Anticommuting sets for eleven Pauli strings on four qubits

Each site has a spin ½ with Pauli matrices X, Y, Z, and a string is a product of these. Enclose the lowest eigenvalue E₀ of
  (a) H = 2X₁ + X₃ + 2Z₁Z₂ + 2Y₁X₄ + Z₂X₃ + 2Y₂Z₃ − 2Y₂X₄ + X₃Z₄ − 2Z₃Z₄ − 2X₁X₂X₄ + 2Z₂Z₃Z₄
  (b) H = −X₁ + 2X₃ − 2Z₁Z₂ − 2Y₁X₄ − Z₂X₃ + 2Y₂Z₃ + Y₂X₄ − 2X₃Z₄ − Z₃Z₄ − 2X₁X₂X₄ − Z₂Z₃Z₄

Bounds are rounded outwards (lower ones down, upper ones up). Percentages come from the rounded numbers as printed.

(a) Giving each term its own lowest eigenvalue, E₀ ≥ −19. These terms anticommute:
  X₁ with Z₁Z₂, Y₁X₄
  X₃ with Y₂Z₃, Z₃Z₄, Z₂Z₃Z₄
  Z₁Z₂ with Y₁X₄, Y₂Z₃, Y₂X₄
  Y₁X₄ with X₃Z₄, Z₃Z₄, X₁X₂X₄, Z₂Z₃Z₄
  Z₂X₃ with Y₂X₄, Z₃Z₄, X₁X₂X₄, Z₂Z₃Z₄
  Y₂Z₃ with X₃Z₄, X₁X₂X₄, Z₂Z₃Z₄
  Y₂X₄ with X₃Z₄, Z₃Z₄, X₁X₂X₄
  X₃Z₄ with Z₃Z₄, X₁X₂X₄, Z₂Z₃Z₄
  Z₃Z₄ with X₁X₂X₄
A sum Σ aP of mutually anticommuting strings squares to Σ a², so it is at least −√(Σ a²). Splitting the terms into such groups,
  2X₁ + 2Z₁Z₂ + 2Y₁X₄ ≥ −√(4 + 4 + 4) = −2√3
  Z₂X₃ − 2X₁X₂X₄ − 2Y₂X₄ − 2Z₃Z₄ ≥ −√(1 + 4 + 4 + 4) = −√13
  2Y₂Z₃ + X₃Z₄ + 2Z₂Z₃Z₄ ≥ −√(4 + 1 + 4) = −3
  X₃ ≥ −1
and E₀ ≥ −4 − 2√3 − √13 ≥ −11.0697.

Putting a = ⟨P⟩ gives Σ⟨P⟩² ≤ 1 on any such set. These inequalities can be added with weights, even where the sets overlap. The weighted sets
  4 × {X₁, Z₁Z₂, Y₁X₄}
  3 × {Z₂X₃, Y₂X₄, Z₃Z₄, X₁X₂X₄}
  2 × {Y₂X₄, X₃Z₄, Z₃Z₄, X₁X₂X₄}
  3 × {X₃, Y₂Z₃, Z₂Z₃Z₄}
  1 × {Y₂Z₃, X₃Z₄, Z₂Z₃Z₄}
add up to 4⟨X₁⟩² + 3⟨X₃⟩² + 4⟨Z₁Z₂⟩² + 4⟨Y₁X₄⟩² + 3⟨Z₂X₃⟩² + 4⟨Y₂Z₃⟩² + 5⟨Y₂X₄⟩² + 3⟨X₃Z₄⟩² + 5⟨Z₃Z₄⟩² + 5⟨X₁X₂X₄⟩² + 4⟨Z₂Z₃Z₄⟩² ≤ 13. By Cauchy–Schwarz, with each squared coupling divided by its coefficient in that sum,
  ⟨H⟩² ≤ 13·(4/4 + 1/3 + 4/4 + 4/4 + 1/3 + 4/4 + 4/5 + 1/3 + 4/5 + 4/5 + 4/4) = 546/5,
so E₀ ≥ −10.4499.

For an upper bound, take these blocks side by side (unnormalized, with Z = 1 on ↑):
  2i|↑↑↑⟩ + (−1 − 2i)|↑↑↓⟩ + 7|↑↓↑⟩ − |↑↓↓⟩ + (−2 − 2i)|↓↑↑⟩ + (3 + 2i)|↓↑↓⟩ + (−3 + i)|↓↓↑⟩ + (1 − i)|↓↓↓⟩ on sites 1, 2 and 4, with ⟨X₁⟩ = −33/46, ⟨Y₂⟩ = −29/46, ⟨Z₂⟩ = ⟨Y₁X₄⟩ = −8/23, ⟨Z₄⟩ = 25/46, ⟨Z₁Z₂⟩ = −25/46, ⟨Y₂X₄⟩ = 29/46, ⟨Z₂Z₄⟩ = −31/46, ⟨X₁X₂X₄⟩ = 11/23
  6|↑⟩ − |↓⟩ on site 3, with ⟨X₃⟩ = −12/37, ⟨Z₃⟩ = 35/37
A term's mean is the product of its parts' means in the blocks. This gives ⟨H⟩ = 2·(−33/46) − 12/37 + 2·(−25/46) + 2·(−8/23) + (−8/23)·(−12/37) + 2·(−29/46)·(35/37) − 2·(29/46) + (−12/37)·(25/46) − 2·(35/37)·(25/46) − 2·(11/23) + 2·(−31/46)·(35/37) = −7930/851 ≤ −9.3184.

Hence −10.4499 ≤ E₀ ≤ −9.3184, a gap of 12% of the trial energy's depth below the spectrum's mean (at 0). Numerically (uncertified) E₀ ≈ −9.6341, so the lower bound has 72% of the slack. In the numerical ground state the sets have Σ⟨P⟩² ≈ 0.93, 0.90, 0.88, 0.92, 0.79. Equality in the bound would need, among other things, ⟨Y₁X₄⟩ ≈ −0.62, ⟨X₃Z₄⟩ ≈ −0.41 and ⟨Z₁Z₂⟩ ≈ −0.62, where that state has −0.42, −0.11 and −0.48.

(b) Term by term, E₀ ≥ −17. Grouping the terms,
  −X₁ − 2Z₁Z₂ − 2Y₁X₄ ≥ −√(1 + 4 + 4) = −3
  2X₃ + 2Y₂Z₃ − Z₂Z₃Z₄ ≥ −√(4 + 4 + 1) = −3
  −2X₁X₂X₄ + Y₂X₄ − 2X₃Z₄ − Z₃Z₄ ≥ −√(4 + 1 + 4 + 1) = −√10
  −Z₂X₃ ≥ −1
and E₀ ≥ −7 − √10 ≥ −10.1623.

The weighted sets
  4 × {X₁, Z₁Z₂, Y₁X₄}
  1 × {Y₂Z₃, X₃Z₄, X₁X₂X₄}
  2 × {Z₂X₃, Y₂X₄, Z₃Z₄, X₁X₂X₄}
  2 × {Y₁X₄, X₃Z₄, Z₃Z₄, X₁X₂X₄}
  1 × {Y₂X₄, X₃Z₄, Z₃Z₄, X₁X₂X₄}
  4 × {X₃, Y₂Z₃, Z₂Z₃Z₄}
add up to 4⟨X₁⟩² + 4⟨X₃⟩² + 4⟨Z₁Z₂⟩² + 6⟨Y₁X₄⟩² + 2⟨Z₂X₃⟩² + 5⟨Y₂Z₃⟩² + 3⟨Y₂X₄⟩² + 4⟨X₃Z₄⟩² + 5⟨Z₃Z₄⟩² + 6⟨X₁X₂X₄⟩² + 4⟨Z₂Z₃Z₄⟩² ≤ 14. By Cauchy–Schwarz,
  ⟨H⟩² ≤ 14·(1/4 + 4/4 + 4/4 + 4/6 + 1/2 + 4/5 + 1/3 + 4/4 + 1/5 + 4/6 + 1/4) = 280/3,
so E₀ ≥ −9.6610.

For an upper bound, start from the state with X₁ = 1, Z₂ = X₃ = Z₄ = −1. With c = cos θ and s = sin θ, U = exp(iθG/2) has U†PU = cP + i·sPG if P anticommutes with G. Apply U in turn for
  G = Y₁Z₂, c₁ = 3/5, s₁ = 4/5
  G = X₁X₂X₃Y₄, c₂ = 4/5, s₂ = −3/5
  G = Y₁X₃Y₄, c₃ = 12/13, s₃ = −5/13
  G = Y₂Y₃, c₄ = 12/13, s₄ = 5/13
Only products of the fixed strings have nonzero means in the starting state, so ⟨X₁⟩ = c₁c₃ = 36/65, ⟨X₃⟩ = −c₄ = −12/13, ⟨Z₁Z₂⟩ = s₁c₃c₄ = 576/845, ⟨Y₁X₄⟩ = −c₂s₃ = 4/13, ⟨Z₂X₃⟩ = c₂ = 4/5, ⟨Y₂Z₃⟩ = −s₄ = −5/13, ⟨Y₂X₄⟩ = ⟨Z₂Z₃Z₄⟩ = 0, ⟨X₃Z₄⟩ = c₂c₃c₄ = 576/845, ⟨Z₃Z₄⟩ = s₁s₂s₃s₄ = 12/169, ⟨X₁X₂X₄⟩ = −s₂c₄ = 36/65. This gives ⟨H⟩ = −36/65 + 2·(−12/13) − 2·(576/845) − 2·(4/13) − 4/5 + 2·(−5/13) − 2·(576/845) − 12/169 − 2·(36/65) = −7174/845 ≤ −8.4899.

Hence −9.6610 ≤ E₀ ≤ −8.4899, a gap of 14% of the trial energy's depth below the spectrum's mean (at 0). Numerically E₀ ≈ −9.0242, so the lower bound has 54% of the slack. In the ground state the sets have Σ⟨P⟩² ≈ 0.94, 0.85, 0.90, 0.92, 0.78, 0.88. Equality in the bound would need, among other things, ⟨Y₂Z₃⟩ ≈ −0.58, ⟨X₃Z₄⟩ ≈ 0.72 and ⟨Z₃Z₄⟩ ≈ 0.29, where that state has −0.45, 0.61 and 0.12.